Ground-state bootstrap of two coupled Kerr oscillators with one-photon driving

Bosonic modes a and b have, with no cut-off on the number of quanta,
  H = a†²a² − 3(a† + a) + b†²b² − 3(b† + b) − 0.25(a†b + b†a).
Bound its lowest eigenvalue E₀ on both sides.

Bounds, including derived ones, are rounded outwards (lower ones down, upper ones up). Widths and growth factors come from the printed numbers, and keep two significant digits.

Means are taken in a ground state, averaged over (a, b) → (b, a) and complex conjugation, so they are real. The equations of motion are
  [a, H] = 2a†a² − 0.25b − 3
  [b, H] = 2b†b² − 0.25a − 3
Stationarity, ⟨[O, H]⟩ = 0, gives
  O = a: 2⟨a†a²⟩ − 0.25⟨b⟩ − 3 = 0
  O = a²: 4⟨a†a³⟩ + 2⟨a²⟩ − 0.5⟨ab⟩ − 6⟨a⟩ = 0
  O = ab: 2⟨a†a²b⟩ + 2⟨b†ab²⟩ − 0.25⟨a²⟩ − 0.25⟨b²⟩ − 3⟨a⟩ − 3⟨b⟩ = 0
  O = b: 2⟨b†b²⟩ − 0.25⟨a⟩ − 3 = 0
No operator lowers the ground energy, so ⟨O†[H, O]⟩ ≥ 0:
  O = a: −2⟨a†²a²⟩ + 0.25⟨b†a⟩ + 3⟨a⟩ ≥ 0
  O = a†: 2⟨a†²a²⟩ + 4⟨a†a⟩ − 0.25⟨b†a⟩ − 3⟨a⟩ ≥ 0
  O = a†a: 0.25⟨b†a⟩ + 3⟨a⟩ ≥ 0
  O = a†b: 2⟨a†²b†a²b⟩ − 2⟨a†b†²ab²⟩ + 0.25⟨a†b†a²⟩ + 4⟨a†b†ab⟩ − 0.25⟨b†²ab⟩ − 2⟨b†²b²⟩ + 3⟨a†ab⟩ − 3⟨b†ab⟩ + 0.25⟨b†a⟩ + 3⟨b⟩ ≥ 0

For a short certificate, H equals −11.96 + v†Gv, where the positive pivots of G's Gaussian elimination show that it is a sum of squares:
  v = (b†b, a†a, b, a, b†, a†, 1), G = [1, 0, 0.631, −0.026, −0.631, 0.026, −1.6; 0, 1, −0.026, 0.631, 0.026, −0.631, −1.6; 0.631, −0.026, 1.673, −0.214, 0, 0, −2.74; −0.026, 0.631, −0.214, 1.673, 0, 0, −2.74; −0.631, 0.026, 0, 0, 0.527, −0.036, 0.371; 0.026, −0.631, 0, 0, −0.036, 0.527, 0.371; −1.6, −1.6, −2.74, −2.74, 0.371, 0.371, 10.906], pivots ≈ 1.0, 1.0, 1.3, 1.2, 0.0029, 0.0028, 0.030
So E₀ ≥ −11.96.

By themselves, squares O†O with O above degree 2 add nothing, since their leading terms can't cancel. They count in the rows that impose both ⟨O†O⟩ ≥ 0 and ⟨O†[H, O]⟩ ≥ 0. The table has the least and greatest ⟨H⟩ that the constraints allow, for all O up to a degree, from exactly checked semidefinite duals. The width between them is relative to 0.811, the best upper bound's gain over the best coherent state, whose energy is about −10.979.

constraints | free moments | lower | upper | width | seconds
squares only | 21 | −11.79071 | none | — | 0.04
both, degree 2 | 29 | −11.79071 | −11.643 | 0.18 | 0.08
both, degree 3 | 66 | −11.78981463 | −11.78981381 | 1.0×10⁻⁶ | 0.5

A trial state with 30 oscillator states a mode gives E₀ ≤ −11.78981432. With constraints left out at degree 3, each bound's distance from the opposite end of the best interval, [−11.78981463, −11.78981432], grows by the factor in brackets:

restriction | lower | upper
O above degree 2 only annihilates | −11.79038 (×1800) | −11.7856 (×5100)
O above degree 2 has at most one creation operator | −11.79007 (×820) | −11.7884 (×1700)
no O above degree 2 mixes modes | −11.7898209 (×21) | −11.789771 (×53)
⟨O†[H, O]⟩ ≥ 0 only to degree 2, stationarity kept | −11.789862 (×150) | −11.78883 (×1200)
⟨O†O⟩ only to degree 2 | −11.79034 (×1700) | −11.7849 (×6000)

With ⟨H⟩ at most the trial state's energy, the constraints bound other means, beside uncertified values.

mean of | certified at degree 3 | an optimum with squares only
a†a | [1.58458, 1.58459] | 1.59
a†²a² | [1.79717, 1.79718] | 1.80
a† + a | [2.43922, 2.43923] | 2.44
a†² + a² | [2.41403, 2.41404] | 2.41
a†b + b†a | [2.99517, 2.99518] | 3.00
a†b† + ab | [2.93930, 2.93931] | 2.94
a†b†ab | [2.48196, 2.48197] | 2.48

The best coherent state, rounded to a = 1.2 and b = 1.2, gives E₀ ≤ −10.972. The ratio ⟨a†²a²⟩/⟨a†a⟩² is in [0.7157, 0.7158], so the number distribution is narrower than Poisson's. The variance of a + a† is in [0.6333, 0.6335], below the vacuum's 1. The covariance of a†a and b†b is negative, in [−0.02897, −0.02892].